Temple and Schur bounds for Fe₄Cr as a cubane with a dangling site

Sites 1, 2, 3, 4 are Fe³⁺ (s = 5/2); site 5 is Cr³⁺ (s = 3/2). H = Σ J Sᵢ·Sⱼ over 7 bonds (model values, cm⁻¹):
J = 34 on 2–4
J = 30 on 1–4, 3–4
J = 10 on 1–2, 1–3
J = 8 on 2–3
J = −4 on 4–5
Bound E(S), the lowest energy of total spin S, and find the ground state's spin.

Bounds are rounded outwards (lower ones down, upper ones up), and the squared elements w and the terms of Schur's sum are rounded up. Errors and differences come from the printed numbers.

With S(…) summing spins, H is H₀ = 8 S₂·S₃ + 10 S₁·S(2,3) + 30 S(1,2,3)·S₄ plus V = 4 S₂·S₄ − 4 S₄·S₅. If S(2,3), S(1,2,3) and S(1,2,3,4) have spins a, b and c, H₀ has Kambe's levels ε = −a(a+1) − 10 b(b+1) + 15 c(c+1) − 245. Piece by piece,
  4 S₂·S₄ ≥ −4×(5/2)×(5/2 + 1) = −35
  −4 S₄·S₅ ≥ −4×(5/2)×(3/2) = −15
So V ≥ −35 − 15 = −50.

By Weyl, a sector's nth level is at least its nth ε − 50; ρ is this bound for n = 2. Its first Kambe state has ⟨H⟩ = η ≥ E, where each bond of V adds J × projection factors × the dot product of the groups it joins. V's squared elements w to other states follow from 6j symbols, and only nonzero ones are listed. Temple gives E ≥ η − Σw/(ρ − η) if η < ρ. The Schur complement gives E ≥ L if L < ρ and Σ w/(ε − 50 − L) ≤ η − L.

S = 5/2, 84 multiplets: (a, b, c) = (5, 13/2, 4) at ε = −462.5, (5, 11/2, 3) at −452.5, (4, 13/2, 4) at −452.5, (4, 11/2, 3) at −442.5, …
  η = −462.5 + 4×(14/39)×(−75/4) − 4×(−1/2)×(−15/2) = −13115/26, between −504.424 and −504.423, and ρ = −502.5.
  To (4, 13/2, 4) at −452.5: w = 4²×1875/2704 < 11.1
  To (5, 11/2, 4) at −332.5: w = 4²×225/169 < 21.31
  To (4, 11/2, 4) at −322.5: w = 4²×350/169 < 33.14
  Temple: E ≥ −504.424 − 65.55/1.923 ≥ −538.52, worse than Weyl's −512.5.
  Schur: L = −507.21 works, as 11.1/4.71 + 21.31/124.71 + 33.14/134.71 ≤ 2.357 + 0.171 + 0.247 = 2.775 ≤ 2.786.

S = 7/2, 90 multiplets: (a, b, c) = (5, 13/2, 4) at ε = −462.5, (5, 15/2, 5) at −462.5, (5, 11/2, 3) at −452.5, (4, 13/2, 4) at −452.5, …
  η = −462.5 + 4×(14/39)×(−75/4) − 4×(−1/2)×(−4) = −12933/26, between −497.424 and −497.423. The lowest ε is degenerate, so Weyl's E ≥ −512.5 stands.

S = 3/2, 66 multiplets: (a, b, c) = (5, 11/2, 3) at ε = −452.5, (4, 11/2, 3) at −442.5, (3, 11/2, 3) at −434.5, (5, 9/2, 2) at −432.5, …
  η = −452.5 + 4×(57/143)×(−65/4) − 4×(−5/8)×(−6) = −10855/22, between −493.41 and −493.409, and ρ = −492.5.
  To (4, 11/2, 3) at −442.5: w = 4²×1400/1089 < 20.57
  To (5, 9/2, 3) at −342.5: w = 4²×189/121 < 25
  To (4, 9/2, 3) at −332.5: w = 4²×637/363 < 28.08
  Temple: E ≥ −493.41 − 73.65/0.909 ≥ −574.44, worse than Weyl's −502.5.
  Schur: L = −497.79 works, as 20.57/5.29 + 25/105.29 + 28.08/115.29 ≤ 3.889 + 0.238 + 0.244 = 4.371 ≤ 4.38.

S = 9/2, 84 multiplets: (a, b, c) = (5, 13/2, 4) at ε = −462.5, (5, 15/2, 5) at −462.5, (5, 11/2, 3) at −452.5, (4, 13/2, 4) at −452.5, …
  η = −462.5 + 4×(14/39)×(−75/4) − 4×(−1/2)×(1/2) = −12699/26, between −488.424 and −488.423. The lowest ε is degenerate, so Weyl's E ≥ −512.5 stands.

Diagonalization certifies −505.491 ≤ E(5/2) ≤ −505.490. Errors from that upper end, relative to η − E ≈ −504.423 + 505.49 = 1.067, with Schur and Ritz keeping the lowest Kambe states exactly:
  Weyl: ≥ −512.5 (657%)
  Temple: ≥ −538.52 (3096%)
  1 state: ≥ −507.21 (161%), ≤ −504.423 (100%)
  3 states: ≥ −505.559 (6.5%), ≤ −505.18 (29%)
  5 states: ≥ −505.561 (6.7%), ≤ −505.18 (29%)
  9 states: ≥ −505.561 (6.7%), ≤ −505.18 (29%)
  16 states: ≥ −505.561 (6.7%), ≤ −505.18 (29%)
Schur's bound holds at every size, but need not rise with it.
Second-order perturbation theory, −504.423 − 11.1/10 − 21.31/130 − 33.14/140 ≈ −505.93, is too low by 41% of η − E.

For other spins Weyl gives E(11/2) ≥ −512.5 from (5, 13/2, 4), E(13/2) ≥ −512.5 from (5, 15/2, 5), E(1/2) ≥ −482.5 from (5, 9/2, 2), and no less for the rest. Schur improves that to E(13/2) ≥ −479.36. That leaves S = 5/2, 7/2, 9/2 and 11/2 open. With every sector diagonalized, E(7/2) ≤ −506.122 and any other spin has E ≥ −505.491, so 7/2 is lowest, by at least 0.631 cm⁻¹.